Ground-state positivity for a compass model on a graph of six sites and eight bonds

Each site has a spin ½ with Pauli matrices X, Y, Z, and a string is a product of these. Without a trial state, bound ⟨O⟩ from below in every ground state, for
  (a) H = 2Z₁Z₂ + Y₁Y₃ + 2X₂X₃ + 4Y₂Y₄ + Z₃Z₅ + 2X₃X₆ + 4Z₄Z₆ + 2Y₅Y₆
    O = −Z₁Z₂
  (b) H = −3X₁X₂ − Z₁Z₃ − Y₂Y₃ − Z₂Z₄ − X₃X₅ − Z₃Z₆ − X₄X₆ − 3Y₅Y₆
    O = Y₅Y₆
  (c) H = X₁X₂ + Z₁Z₃ + Y₂Y₃ + Z₂Z₄ + X₃X₅ + Z₃Z₆ + X₄X₆ + Z₅Z₆
    O = −Z₁Z₃
  (d) H = −2X₁X₂ − 2Y₁Y₃ − 4X₂X₃ − 2Z₂Z₄ − Z₃Z₅ − 4Z₃Z₆ − 4Y₄Y₆ − X₅X₆
    O = Y₄Y₆

Lower bounds are rounded down. Percentages come from the rounded numbers as printed.

(a) No operator A can lower a ground state's energy E₀, so ⟨A†[H, A]⟩ = ⟨A†(H − E₀)A⟩ ≥ 0. Write Re for the Hermitian part. Squares have nonnegative means in any state. Take
  A₁ = 3Y₁ + iX₁Z₂
    [H, A₁] = −12iX₁Z₂ − 4Y₁ + 2Z₁Z₂Y₃ + 4X₁Y₂X₃ − 8X₁X₂Y₄
    Re(A₁†[H, A₁]) = −24 − 40Z₁Z₂ − 2Y₁Y₃ − 4X₂X₃ − 8Y₂Y₄
  A₂ = 2 + 5Z₁Z₂ − iX₁Z₂Y₃ + 2iZ₁Y₂X₃ − 4iZ₁X₂Y₄
    A₂†A₂ = 50 + 20Z₁Z₂ + 10Y₁Y₃ + 20X₂X₃ + 40Y₂Y₄ + 8Y₁Y₂Y₃Y₄
Let W = 5Re(A₁†[H, A₁]) + A₂†A₂, and compare it with O term by term:
operator | coefficient in W | in 180·O
Z₁Z₂ | 5·(−40) + 20 = −180 | −180
Y₁Y₃ | 5·(−2) + 10 = 0 | 0
X₂X₃ | 5·(−4) + 20 = 0 | 0
Y₂Y₄ | 5·(−8) + 40 = 0 | 0
Y₁Y₂Y₃Y₄ | 8 | 0
1 | 5·(−24) + 50 = −70 | 0
So 180·O = W + 70 − 8Y₁Y₂Y₃Y₄. As ⟨W⟩ ≥ 0 and no string's mean exceeds 1 in size, ⟨O⟩ ≥ (70 − 8)/180 = 31/90 ≥ 0.3444.

Numerically (uncertified) the least mean is 0.562, of which the bound proves 61%.

(b) Take
  A₁ = 9X₅ − 7iZ₅Y₆
    [H, A₁] = 14X₃Y₅Y₆ + 14Z₃Z₅X₆ − 14X₄Z₅Z₆ + 54iZ₅Y₆ − 42X₅
    Re(A₁†[H, A₁]) = −756 + 98X₃X₅ + 98Z₃Z₆ + 98X₄X₆ + 780Y₅Y₆
  A₂ = 6 − 7Y₅Y₆ − 2iX₃Z₅Y₆ + 2iZ₃Y₅X₆ − 2iX₄Y₅Z₆
    A₂†A₂ = 97 − 84Y₅Y₆ − 28X₃X₅ − 28Z₃Z₆ − 28X₄X₆ + 8X₃X₄X₅X₆
Let W = 2Re(A₁†[H, A₁]) + 7A₂†A₂:
operator | in W | in 972·O
Y₅Y₆ | 2·780 + 7·(−84) = 972 | 972
X₃X₅ | 2·98 + 7·(−28) = 0 | 0
Z₃Z₆ | 2·98 + 7·(−28) = 0 | 0
X₄X₆ | 2·98 + 7·(−28) = 0 | 0
X₃X₄X₅X₆ | 7·8 = 56 | 0
1 | 2·(−756) + 7·97 = −833 | 0
So 972·O = W + 833 − 56X₃X₄X₅X₆. Thus ⟨O⟩ ≥ (833 − 56)/972 = 259/324 ≥ 0.7993.

Numerically the least mean is 0.833, of which the bound proves 96%.

(c) Take
  A₁ = 5X₁ − 2iY₁Z₃
    [H, A₁] = 4Z₁X₂Z₃ + 10iY₁Z₃ − 4X₁ + 4Y₁Y₂X₃ − 4Y₁Y₃X₅
    Re(A₁†[H, A₁]) = −40 − 8X₁X₂ − 58Z₁Z₃ − 8Y₂Y₃ − 8X₃X₅
  A₂ = 10X₁ − 5iY₁Z₃ + 4X₂ + 4X₁Y₂Y₃ + 4X₁X₃X₅
    A₂†A₂ = 173 + 100Z₁Z₃ + 80X₁X₂ + 80Y₂Y₃ + 80X₃X₅ + 32X₁X₂X₃X₅
Let W = 10Re(A₁†[H, A₁]) + A₂†A₂:
operator | in W | in 480·O
Z₁Z₃ | 10·(−58) + 100 = −480 | −480
X₁X₂ | 10·(−8) + 80 = 0 | 0
Y₂Y₃ | 10·(−8) + 80 = 0 | 0
X₃X₅ | 10·(−8) + 80 = 0 | 0
X₁X₂X₃X₅ | 32 | 0
1 | 10·(−40) + 173 = −227 | 0
So 480·O = W + 227 − 32X₁X₂X₃X₅. Thus ⟨O⟩ ≥ (227 − 32)/480 = 13/32 ≥ 0.4062.

Numerically the least mean is 0.724, of which the bound proves 56%.

(d) Take
  A₁ = 9Z₄ + 5iX₄Y₆
    [H, A₁] = 20Z₂Y₄Y₆ − 40Z₃X₄X₆ − 72iX₄Y₆ − 40Z₄ + 10X₄X₅Z₆
    Re(A₁†[H, A₁]) = −720 + 100Z₂Z₄ + 200Z₃Z₆ + 848Y₄Y₆ + 50X₅X₆
  A₂ = 5 − 2Z₂Z₄ − 4Z₃Z₆ − X₅X₆ + 2iZ₂X₄Y₆ − 4iZ₃Y₄X₆ + iY₄X₅Z₆
    A₂†A₂ = 67 − 20Z₂Z₄ − 40Z₃Z₆ − 10X₅X₆ − 26Y₄Y₆
Let W = Re(A₁†[H, A₁]) + 5A₂†A₂:
operator | in W | in 718·O
Y₄Y₆ | 848 + 5·(−26) = 718 | 718
Z₂Z₄ | 100 + 5·(−20) = 0 | 0
Z₃Z₆ | 200 + 5·(−40) = 0 | 0
X₅X₆ | 50 + 5·(−10) = 0 | 0
1 | −720 + 5·67 = −385 | 0
So 718·O = W + 385. As ⟨W⟩ ≥ 0, ⟨O⟩ ≥ 385/718 ≥ 0.5362.

Numerically the least mean is 0.760, of which the bound proves 71%.